Temple's bound as a function of the coupling for a quadratic-plus-quartic potential on the line

(a) A particle on the line has H = −d²/dx² + V with V = x² + gP and P = x⁴ − 4x² (ħ²/2m = 1). E₀ is its lowest energy. Enclose E₀ by explicit functions of a small g ≥ 0.
(b) As in (a), with P = x⁴ − 2x².

Bounds are rounded outwards (lower ones down, upper ones up). Percentage gaps come from the rounded numbers as printed.

(a) The ground state has no node, so work among even states. By symmetry all formulas are written for x > 0.

At g = 0, φ = e^(−x²/2) has energy 1 and the next level is 5. As
  P + 4 = x⁴ − 4x² + 4 = (x² − 2)² ≥ 0
the next level stays at or above 5 − 4g. Averaging over the normalized φ², ⟨xⁿ⁺²⟩/⟨xⁿ⟩ = (n + 1)/2, so ⟨x²⟩ = 1/2, ⟨x⁴⟩ = 3/4, ⟨x⁶⟩ = 15/8, ⟨x⁸⟩ = 105/16, ⟨x¹⁰⟩ = 945/32, ⟨x¹²⟩ = 10395/64, ⟨x¹⁴⟩ = 135135/128 and ⟨x¹⁶⟩ = 2027025/256. Then
  ⟨P⟩ = ⟨x⁴ − 4x²⟩ = 3/4 − 2 = −5/4
  ⟨P²⟩ = ⟨x⁸ − 8x⁶ + 16x⁴⟩ = 105/16 − 15 + 12 = 57/16
so for g < 16/11, Temple's inequality puts E₀ between η = 1 − 5g/4 and η − 2g²/(4 − 11g/4).

The state ψ = (1 + gh)φ with h = −x⁴/8 + 5x²/8 − 7/32 has ⟨h⟩ = 0 and cancels the first order, leaving (H − η)ψ = g²Rφ with R = (P + 5/4)h = −x⁸/8 + 9x⁶/8 − 23x⁴/8 + 53x²/32 − 35/128. Here
  ⟨h²⟩ = ⟨x⁸/64 − 5x⁶/32 + 57x⁴/128 − 35x²/128 + 49/1024⟩ = 105/1024 − 75/256 + 171/512 − 35/256 + 49/1024 = 7/128
  ⟨R⟩ = ⟨−x⁸/8 + 9x⁶/8 − 23x⁴/8 + 53x²/32 − 35/128⟩ = −105/128 + 135/64 − 69/32 + 53/64 − 35/128 = −5/16
  ⟨hR⟩ = ⟨x¹²/64 − 7x¹⁰/32 + 279x⁸/256 − 9x⁶/4 + 1739x⁴/1024 − 273x²/512 + 245/4096⟩ = 10395/4096 − 6615/1024 + 29295/4096 − 135/32 + 5217/4096 − 273/1024 + 245/4096 = 5/64
  ⟨R²⟩ = ⟨x¹⁶/64 − 9x¹⁴/32 + 127x¹²/64 − 881x¹⁰/128 + 6175x⁸/512 − 5191x⁶/512 + 4419x⁴/1024 − 1855x²/2048 + 1225/16384⟩ = 2027025/16384 − 1216215/4096 + 1320165/4096 − 832545/4096 + 648375/8192 − 77865/4096 + 13257/4096 − 1855/4096 + 1225/16384 = 1131/128
So the squared norm is N = 1 + 7g²/128, and the form of H − η is q = 5g³/64 − 5g²/16. With Δ = 4 − 11g/4, Temple's inequality reads (Δq − g⁴⟨R²⟩)/(ΔN − q) ≤ E₀ − η ≤ q/N while ΔN > q, that is
  (−5g²/4 + 75g³/64 − 2317g⁴/256)/(4 − 11g/4 + 17g²/32 − 117g³/512) ≤ E₀ − η ≤ (5g³/64 − 5g²/16)/(1 + 7g²/128)
Both sides start with the second-order term −5g²/16.

At three couplings, the last bounds on E₀ and their gap as a share of the second-order term are
g | lower | upper | numerical (uncertified) | size of that term | gap
1/14 | 0.909089 | 0.909149 | 0.909134 | 0.00159 | 3.8%
1/5 | 0.7341 | 0.7382 | 0.7376 | 0.0125 | 33%
1/3 | 0.517 | 0.552 | 0.548 | 0.0347 | 101%

(b) At g = 0, φ = e^(−x²/2) has energy 1 and the next level is 5. As
  P + 1 = x⁴ − 2x² + 1 = (x² − 1)² ≥ 0
the next level stays at or above 5 − g. Averaging over the normalized φ², ⟨xⁿ⁺²⟩/⟨xⁿ⟩ = (n + 1)/2, so ⟨x²⟩ = 1/2, ⟨x⁴⟩ = 3/4, ⟨x⁶⟩ = 15/8, ⟨x⁸⟩ = 105/16, ⟨x¹⁰⟩ = 945/32, ⟨x¹²⟩ = 10395/64, ⟨x¹⁴⟩ = 135135/128 and ⟨x¹⁶⟩ = 2027025/256. Then
  ⟨P⟩ = ⟨x⁴ − 2x²⟩ = 3/4 − 1 = −1/4
  ⟨P²⟩ = ⟨x⁸ − 4x⁶ + 4x⁴⟩ = 105/16 − 15/2 + 3 = 33/16
so for g < 16/3, Temple's inequality puts E₀ between η = 1 − g/4 and η − 2g²/(4 − 3g/4).

The state ψ = (1 + gh)φ with h = −x⁴/8 + x²/8 + 1/32 has ⟨h⟩ = 0 and cancels the first order, leaving (H − η)ψ = g²Rφ with R = (P + 1/4)h = −x⁸/8 + 3x⁶/8 − x⁴/4 − x²/32 + 1/128. Here
  ⟨h²⟩ = ⟨x⁸/64 − x⁶/32 + x⁴/128 + x²/128 + 1/1024⟩ = 105/1024 − 15/256 + 3/512 + 1/256 + 1/1024 = 7/128
  ⟨R⟩ = ⟨−x⁸/8 + 3x⁶/8 − x⁴/4 − x²/32 + 1/128⟩ = −105/128 + 45/64 − 3/16 − 1/64 + 1/128 = −5/16
  ⟨hR⟩ = ⟨x¹²/64 − x¹⁰/16 + 19x⁸/256 − x⁶/64 − 13x⁴/1024 + 1/4096⟩ = 10395/4096 − 945/512 + 1995/4096 − 15/512 − 39/4096 + 1/4096 = 73/64
  ⟨R²⟩ = ⟨x¹⁶/64 − 3x¹⁴/32 + 13x¹²/64 − 23x¹⁰/128 + 19x⁸/512 + 11x⁶/512 − 3x⁴/1024 − x²/2048 + 1/16384⟩ = 2027025/16384 − 405405/4096 + 135135/4096 − 21735/4096 + 1995/8192 + 165/4096 − 9/4096 − 1/4096 + 1/16384 = 6747/128
So the squared norm is N = 1 + 7g²/128, and the form of H − η is q = 73g³/64 − 5g²/16. With Δ = 4 − 3g/4, Temple's inequality reads (Δq − g⁴⟨R²⟩)/(ΔN − q) ≤ E₀ − η ≤ q/N while ΔN > q, that is
  (−5g²/4 + 307g³/64 − 13713g⁴/256)/(4 − 3g/4 + 17g²/32 − 605g³/512) ≤ E₀ − η ≤ (73g³/64 − 5g²/16)/(1 + 7g²/128)
Both sides start with the second-order term −5g²/16.

At three couplings, the last bounds on E₀ and their gap as a share of the second-order term are
g | lower | upper | numerical (uncertified) | size of that term | gap
1/33 | 0.9921578 | 0.9921691 | 0.9921647 | 0.000287 | 3.9%
1/13 | 0.97897 | 0.97944 | 0.97930 | 0.00185 | 25%
1/7 | 0.9556 | 0.9613 | 0.9599 | 0.00638 | 89%